At which order in the interaction does each density-matrix bound fail? Isobenzofuran (C₈H₆O), (8e, 8o)

The model geometry is planar C2v, with these bond lengths in Å: C1–C2 1.42; C1–C8, C2–C3 1.36; C3–C4, C7–C8 1.41; C4–C5, C6–C7 1.38; C4–C7 1.44; C5–O, C6–O 1.34; C1–H1, C2–H2 1.08; C3–H3, C8–H6 1.08; C5–H4, C6–H5 1.07. Angles: C4–C3–C2 118°, C5–C4–C3 135°, H3–C3–C2 122°, H2–C2–C3 120°, H4–C5–C4 132°. H is the Coulomb Hamiltonian of 8 electrons in the 8 active orbitals of a ¹A₁ CASSCF/6-31G solution, with 27 inner orbitals (13 a₁, 2 a₂, 2 b₁, 10 b₂) kept full. The orbitals listed are the canonical Hartree–Fock orbitals of this H. This finite model is defined by its integrals in double precision, and its lower bounds say nothing about the continuum.

Orbitals (C2v labels; main atomic weights):
1 (a₁): σ(C1–C2); C1/C2 2p 43%, C1/C2 2s 38%
2 (b₂): σ(C1–H1, C2–H2); H1/H2 1s 46%, C1/C2 2p 39%
3 (a₁): σ(C–C, C–H); C1/C2 2p 73%, H1/H2 1s 24%
4 (b₁): π(C–C); C1/C2 2p 75%, C3/C8 2p 18%
5 (a₂): π*(C–C); C1/C2 2p 71%, C3/C8 2p 16%
6 (a₁): σ*(C1–H1, C2–H2); H1/H2 1s 56%, C1/C2 2p 25%
7 (b₂): σ*(C–C, C–H); H1/H2 1s 41%, C1/C2 2s 38%
8 (b₂): σ*(C1–C2); C1/C2 2p 72%, C1/C2 2s 13%

The determinant Φ with occupations |22220000⟩ lies at −381.0959 hartree. E is H's lowest singlet eigenvalue, in millihartree (mEh) from there, and −E will be called the correlation energy. Now let F be Φ's Fock operator and H(λ) = F + λ(H − F), with integrals again in double precision. E(λ) is its lowest singlet eigenvalue minus ⟨Φ|H(λ)|Φ⟩. How do the lower bounds on E(λ)/λ² depend on λ?

Energy bounds are rounded outwards (lower ones down, upper ones up). The gaps and percentages that follow come from the printed numbers.

⟨H⟩ is linear in the one- and two-electron density matrices (the moments), so its minimum under conditions that every state obeys is a lower bound, here certified in interval arithmetic. The minimizing moments are called the optimum. With annihilators a, occupations n = a†a and their total N, ⟨B†B⟩ ≥ 0 for any linear combination B of monomials aa (D), a†a† (Q) or a†a (G). For aaa (T1) or a†aa (T2), the three-electron terms cancel in ⟨B†B + BB†⟩ ≥ 0. The moments are spin-invariant, and obey the sum rules ⟨X(N − 8)⟩ = ⟨XS_z⟩ = 0 for X = 1 or a†a.

The orbital energies are −860, −631, −589, −413, 378, 673, 746, 839 mEh. As λ → 0, E/λ² tends to the MP2 energy. In it, moving electrons i,j → a,b gives −c(x² + y² − xy)/Δ, with the repulsion integrals x = (i,a|j,b) and y = (i,b|j,a), the rise Δ in orbital energies, and c = 1, 2 or 4 orderings of the indices. The largest terms are:
3,4 → 5,8: (3,5|4,8) = 9 and (3,8|4,5) = 69, so −4×(9² + 69² − 9×69)/2219 = −7.6
4,4 → 5,5: (4,5|4,5) = 85, so −85²/1582 = −4.6
2,3 → 6,7: (2,6|3,7) = −41 and (2,7|3,6) = −62, so −4×(41² + 62² − 41×62)/2639 = −4.5
1,2 → 6,7: (1,6|2,7) = 56 and (1,7|2,6) = 58, so −4×(56² + 58² − 56×58)/2910 = −4.5
1,4 → 5,7: (1,5|4,7) = −20 and (1,7|4,5) = −56, so −4×(20² + 56² − 20×56)/2397 = −4.0
1,3 → 7,8: (1,7|3,8) = −62 and (1,8|3,7) = −22, so −4×(62² + 22² − 62×22)/3034 = −3.9
3,3 → 8,8: (3,8|3,8) = 103, so −103²/2856 = −3.7
From unrounded integrals, all terms add up to −55.18 (uncertified).

Bounds on E/λ², from above by the numerically exact full-CI state Ψ, with each gap as a share of that correlation energy. Pauli caps each spin orbital at one electron, and – was not solved.
λ | weight of Φ | upper | D+Pauli | DQ | DG | DQG | DQG+T1 | DQG+T1+T2
1/32 | 0.99998 | −55.553 | −50891 (91508%) | −271 (388%) | −61.71 (11%) | −59.23 (6.6%) | −56.220 (1.2%) | –
1/16 | 0.99991 | −55.933 | −25788 (46005%) | −272 (386%) | −62.16 (11%) | −59.66 (6.7%) | −56.596 (1.2%) | –
1/8 | 0.9996 | −56.7138 | −13245 (23254%) | −274 (383%) | −63.08 (11%) | −60.54 (6.7%) | −57.370 (1.2%) | −56.7145 (0.0012%)
1/4 | 0.9985 | −58.3638 | −6997 (11889%) | −279 (378%) | −65.03 (11%) | −62.43 (7.0%) | −59.026 (1.1%) | −58.3668 (0.0051%)
1/2 | 0.9930 | −62.0827 | −3935 (6238%) | −291 (369%) | −69.50 (12%) | −66.75 (7.5%) | −62.845 (1.2%) | −62.1014 (0.030%)
1 | 0.963 | −71.9356 | −2564 (3464%) | −368 (412%) | −81.55 (13%) | −78.47 (9.1%) | −73.426 (2.1%) | −72.0869 (0.21%)
2 | 0.547 | −121.57 | −1868 (1437%) | −1397 (1049%) | −138.66 (14%) | −135.54 (11%) | −128.35 (5.6%) | −123.62 (1.7%)
−1/2 | 0.9955 | −49.9713 | −5677 (11261%) | −278 (456%) | −55.35 (11%) | −53.25 (6.6%) | −50.809 (1.7%) | −49.9787 (0.015%)
−1 | 0.985 | −45.8401 | −3369 (7249%) | −330 (620%) | −50.91 (11%) | −49.08 (7.1%) | −46.952 (2.4%) | −45.8784 (0.084%)
seconds at λ = 1 | – | – | 0.1 | 0.1 | 0.2 | 0.3 | 0.6 | 3.8

If a gap in E goes as λᵖ, then doubling λ multiplies the gap in E/λ² by 2ᵖ⁻².
conditions | λ | p
D+Pauli | 1/32 to 1/16 | 2 + log₂(25732.067/50835.447) = 1.0
DQ | 1/32 to 1/16 | 2 + log₂(216.067/215.447) = 2.0
DG | 1/32 to 1/16 | 2 + log₂(6.227/6.157) = 2.0
DQG | 1/32 to 1/16 | 2 + log₂(3.727/3.677) = 2.0
DQG+T1 | 1/32 to 1/16 | 2 + log₂(0.663/0.667) = 2.0
DQG+T1+T2 | 1/4 to 1/2 | 2 + log₂(0.0187/0.0030) = 4.6
To judge by these couplings: D+Pauli fails already at first order; DQ, DG, DQG and DQG+T1 get the second-order (MP2) term wrong; DQG+T1+T2 has an error that falls much faster than λ².

An eigenvalue is the least value of a condition's mean square over B with coefficients of norm 1. These are uncertified, like the moments below (– if above −10⁻⁵).
λ | 1/8 | 1/4 | 1/2 | 1 | 2 | −1/2 | −1
G at the DQ optimum | −0.011 | −0.045 | −0.17 | −1.1 | −3.0 | −0.18 | −0.68
T1 at the DQG optimum | −0.00004 | −0.00016 | −0.00065 | −0.0038 | −0.038 | −0.00044 | −0.0017
T2 at the DQG optimum | −0.00006 | −0.00024 | −0.00095 | −0.0053 | −0.051 | −0.00096 | −0.0028

At λ = 1/4, the DQ optimum violates G, for example on orbitals 2 [σ(C1–H1, C2–H2)] and 3 [σ(C–C, C–H)]. Take B₁ = a†₃↑a₂↓ and B₂ = a†₂↑a₃↓.
rounded mean of | Ψ | DQ
B₁†B₁ = n₂↓(1−n₃↑) = n₂↓ − n₂↓n₃↑ | 0.0004 | −0.0004
B₂†B₂ = (1−n₂↑)n₃↓ = n₃↓ − n₂↑n₃↓ | 0.0002 | −0.0004
B₁†B₂ = a†₂↓a₃↑a†₂↑a₃↓ = −a†₂↑a†₂↓a₃↓a₃↑ | −0.0001 | −0.0014
The last column's −0.0004 for B₁ is already impossible, and the cross term makes it worse. For B = B₁ + B₂, ⟨B†B⟩ = −0.0004 − 0.0004 − 2×0.0014 = −0.0036, against 0.0004 in Ψ.

At λ = 1/4, the DQG optimum violates T1, for example on orbitals 3 [σ(C–C, C–H)], 6 [σ*(C1–H1, C2–H2)] and 8 [σ*(C1–C2)]. For B = a₈↑a₆↑a₃↑ (braces are anticommutators), {B†, B} = n₃↑n₆↑n₈↑ + (1−n₃↑)(1−n₆↑)(1−n₈↑) = 1 − n₃↑ − n₆↑ − n₈↑ + n₃↑n₆↑ + n₃↑n₈↑ + n₆↑n₈↑ has the mean 0.00004 in Ψ, but −0.00008 in that optimum.

At λ = 1/4, the DQG optimum violates T2, for example on orbitals 1 [σ(C1–C2)], 2 [σ(C1–H1, C2–H2)], 4 [π(C–C)], 5 [π*(C–C)] and 7 [σ*(C–C, C–H)]. Take B₁ = a†₄↓a₂↑a₁↓ and B₂ = a†₅↓a₇↓a₂↑.
rounded mean of | Ψ | DQG
{B₁†, B₁} = n₁↓n₂↑(1−n₄↓) + (1−n₁↓)(1−n₂↑)n₄↓ = n₄↓ + n₁↓n₂↑ − n₁↓n₄↓ − n₂↑n₄↓ | 0.00045 | 0.00047
{B₂†, B₂} = n₂↑(1−n₅↓)n₇↓ + (1−n₂↑)n₅↓(1−n₇↓) | 0.00025 | 0.00004
{B₁†, B₂} = −[n₂↑ + (1−n₂↑)]a†₁↓a†₅↓a₇↓a₄↓ = −a†₁↓a†₅↓a₇↓a₄↓ | −0.00022 | −0.00024
In the last column the cross term's size exceeds the Cauchy–Schwarz limit √(0.00047×0.00004) = 0.00014. For B = B₁ + 2B₂, ⟨B†B + BB†⟩ = 0.00047 + 4×0.00004 − 4×0.00024 = −0.00033, against 0.00057 in Ψ.

At λ = 2, the DQ optimum violates G, for example on orbitals 1 [σ(C1–C2)], 4 [π(C–C)], 5 [π*(C–C)] and 7 [σ*(C–C, C–H)]. Take B₁ = a†₁↑a₄↓ and B₂ = a†₇↑a₅↓.
rounded mean of | Ψ | DQ
B₁†B₁ = (1−n₁↑)n₄↓ = n₄↓ − n₁↑n₄↓ | 0.071 | 0.047
B₂†B₂ = n₅↓(1−n₇↑) = n₅↓ − n₅↓n₇↑ | 0.128 | 0.025
B₁†B₂ = a†₄↓a₁↑a†₇↑a₅↓ = a†₄↓a†₇↑a₅↓a₁↑ | −0.022 | −0.807
In the last column the cross term's size exceeds the Cauchy–Schwarz limit √(0.047×0.025) = 0.034. For B = B₁ + B₂, ⟨B†B⟩ = 0.047 + 0.025 − 2×0.807 = −1.542, against 0.155 in Ψ.

At λ = −1, the DG optimum violates Q, for example on orbitals 2 [σ(C1–H1, C2–H2)], 4 [π(C–C)] and 5 [π*(C–C)]. Take B₁ = a†₅↑a†₅↓, B₂ = a†₂↑a†₂↓ and B₃ = a†₄↑a†₄↓.
rounded mean of | Ψ | DG
B₁†B₁ = (1−n₅↑)(1−n₅↓) = 1 − n₅↑ − n₅↓ + n₅↑n₅↓ | 0.9924 | 0.9924
B₂†B₂ = (1−n₂↑)(1−n₂↓) = 1 − n₂↑ − n₂↓ + n₂↑n₂↓ | 0.0013 | 0.0024
B₃†B₃ = (1−n₄↑)(1−n₄↓) = 1 − n₄↑ − n₄↓ + n₄↑n₄↓ | 0.0021 | 0.0021
B₁†B₂ = a₅↓a₅↑a†₂↑a†₂↓ = a†₂↑a†₂↓a₅↓a₅↑ | 0.0092 | 0.0252
B₁†B₃ = a₅↓a₅↑a†₄↑a†₄↓ = a†₄↑a†₄↓a₅↓a₅↑ | 0.0447 | 0.0492
B₂†B₃ = a₂↓a₂↑a†₄↑a†₄↓ = a†₄↑a†₄↓a₂↓a₂↑ | 0.0007 | −0.0015
For B = B₁ − 7B₂ − 10B₃, the last column gives ⟨B†B⟩ = 0.9924 + 49×0.0024 + 100×0.0021 − 14×0.0252 − 20×0.0492 − 140×0.0015 = −0.2268, against 0.3413 in Ψ.

The DQ gap is 31 times the DG gap with repulsion (λ = 1), and 56 times it with attraction (λ = −1).